Weighted Anderson clusters for a spin-½ Heisenberg strip with three sites, three triangles and two squares per cell

Each cell n ∈ ℤ has spins aₙ, bₙ and cₙ of length ½ (ħ = 1), and

H = Σₙ [aₙ·bₙ + aₙ·cₙ + cₙ·aₙ₊₁ + aₙ·bₙ₊₁ + bₙ·aₙ₊₁ + bₙ·bₙ₊₁ + cₙ·cₙ₊₁].

Bound the ground-state energy per cell, e, by sharing each coupling among its copies in a finite cluster, equally and then optimally.

Gaps come from the printed, rounded bounds.

If the translates of K add up to H, then e is at least K's lowest level. All bounds are verified and rounded outwards. On the consecutive sites a₁, b₁, c₁, a₂, b₂, c₂ (written a₁…c₂), equal shares give

K = (1/2) (a₁·b₁ + a₂·b₂ + a₁·c₁ + a₂·c₂) + c₁·a₂ + a₁·b₂ + b₁·a₂ + b₁·b₂ + c₁·c₂.

The sectors of K begin at −2.31301 for total spin 0 (5 multiplets), −1.784 for 1 (9), −0.398 for 2 (5) and 1.75 for 3 (1). So e ≥ −2.314.

The lowest multiplet has ⟨a₁·b₁⟩ = −0.042 and ⟨a₂·b₂⟩ = −0.036; ⟨a₁·c₁⟩ = −0.12 and ⟨a₂·c₂⟩ = 0.12. To first order, moving part of a positive coupling to a copy with a higher mean raises the level. Optimizing and rounding gives

K = 0.5 a₁·b₁ + 0.5 a₂·b₂ + a₂·c₂ + c₁·a₂ + a₁·b₂ + b₁·a₂ + b₁·b₂ + c₁·c₂.

The sectors of K begin at −2.25 for total spin 0, −1.791 for 1, −0.534 for 2 and 1.75 for 3. So e ≥ −2.25.

Matrix-product states of bond dimension χ give e ≤ −1.199 (χ = 2), −1.373 (χ = 4), −1.447 (χ = 8), −1.481 (χ = 16), −1.497 (χ = 32) and −1.501 (χ = 48). For 12 of the 24 clusters tried, picked by their results, the table has the lower bound with equal shares, that level's total spin, and the bound with optimized shares. A gap is the distance to −1.501 as a fraction of |e| ≈ 1.501.

cluster | spins | states | equal shares | total spin | gap | optimized | gap | time
a₁…c₂ | 6 | 64 | −2.314 | 0 | 54% | −2.25 | 50% | 0.04 s
a₁…a₃ | 7 | 128 | −2.004 | ½ | 34% | −1.855 | 24% | 0.05 s
b₁…c₃ | 8 | 256 | −2.002 | 0 | 33% | −1.768 | 18% | 0.1 s
a₁…c₃ | 9 | 512 | −1.812 | ½ | 21% | −1.670 | 11% | 0.2 s
a₁…a₄ | 10 | 1024 | −1.851 | 0 | 23% | −1.669 | 11% | 0.3 s
b₁…b₄ | 10 | 1024 | −1.962 | 0 | 31% | −1.654 | 10% | 0.4 s
c₁…c₄ | 10 | 1024 | −1.741 | 0 | 16% | −1.644 | 9.5% | 0.2 s
b₁…c₄ | 11 | 2048 | −1.784 | ½ | 19% | −1.627 | 8.4% | 0.5 s
a₁…c₄ | 12 | 4096 | −1.745 | 0 | 16% | −1.612 | 7.4% | 1 s
c₁…c₅ | 13 | 8192 | −1.674 | ½ | 12% | −1.595 | 6.3% | 2 s
b₁…b₅ | 13 | 8192 | −1.787 | ½ | 19% | −1.587 | 5.7% | 2 s
a₁…b₅ | 14 | 16384 | −1.793 | 0 | 19% | −1.570 | 4.6% | 4 s

So −1.570 ≤ e ≤ −1.501. The lower bound comes from the row a₁…b₅, by a separate certificate that is not printed. Optimized, a₁…c₃ already beats the −1.674 of 13 spins with equal shares.

On a₁…b₅, the rounded shares below, listed from left to right, prove e ≥ −1.572. This cluster's −1.570 in the table above uses the shares before rounding. At the optimum, some state of the lowest level gives all copies of a term one mean. The means are uncertified.

term | copies' means at equal shares | new shares | common mean at the optimum | trial state
aₙ·bₙ | −0.27, 0.08, 0.16, 0.08, −0.27 | 0.07, 0.25, 0.36, 0.25, 0.07 | −0.059 | −0.068
aₙ·cₙ | −0.55, −0.02, −0.04, −0.25 | 0.03, 0.32, 0.43, 0.22 | −0.133 | −0.057
cₙ·aₙ₊₁ | −0.25, −0.04, −0.02, −0.55 | 0.22, 0.43, 0.32, 0.03 | −0.133 | −0.242
aₙ·bₙ₊₁ | −0.10, −0.26, −0.46, −0.56 | 0.16, 0.35, 0.35, 0.14 | −0.375 | −0.346
bₙ·aₙ₊₁ | −0.56, −0.46, −0.26, −0.10 | 0.14, 0.35, 0.35, 0.16 | −0.375 | −0.328
bₙ·bₙ₊₁ | −0.17, −0.36, −0.36, −0.17 | 0.16, 0.34, 0.34, 0.16 | −0.131 | −0.147
cₙ·cₙ₊₁ | −0.25, −0.58, −0.25 | 0.27, 0.46, 0.27 | −0.365 | −0.314

Periodic rings have the uncertified energies per cell −1.4240 for 3 cells (above [−1.570, −1.501]), −1.5656 for 4 (inside) and −1.4601 for 5 (above).

With coupling J on cₙ·cₙ₊₁, the cluster a₁…c₂ has these rounded best shares. The upper bounds use χ ≤ 16.

J | equal-share bound | shares of aₙ·bₙ | aₙ·cₙ | e ≥ | e ≤
0.25 | −1.839 | 0.7, 0.3 | 0.49, 0.51 | −1.822 | −1.485
0.5 | −1.969 | 1, 0 | 0, 1 | −1.875 | −1.436
1.5 | −2.673 | 0.5, 0.5 | 0, 1 | −2.625 | −1.656
2 | −3.038 | 0.5, 0.5 | 0, 1 | −3 | −1.866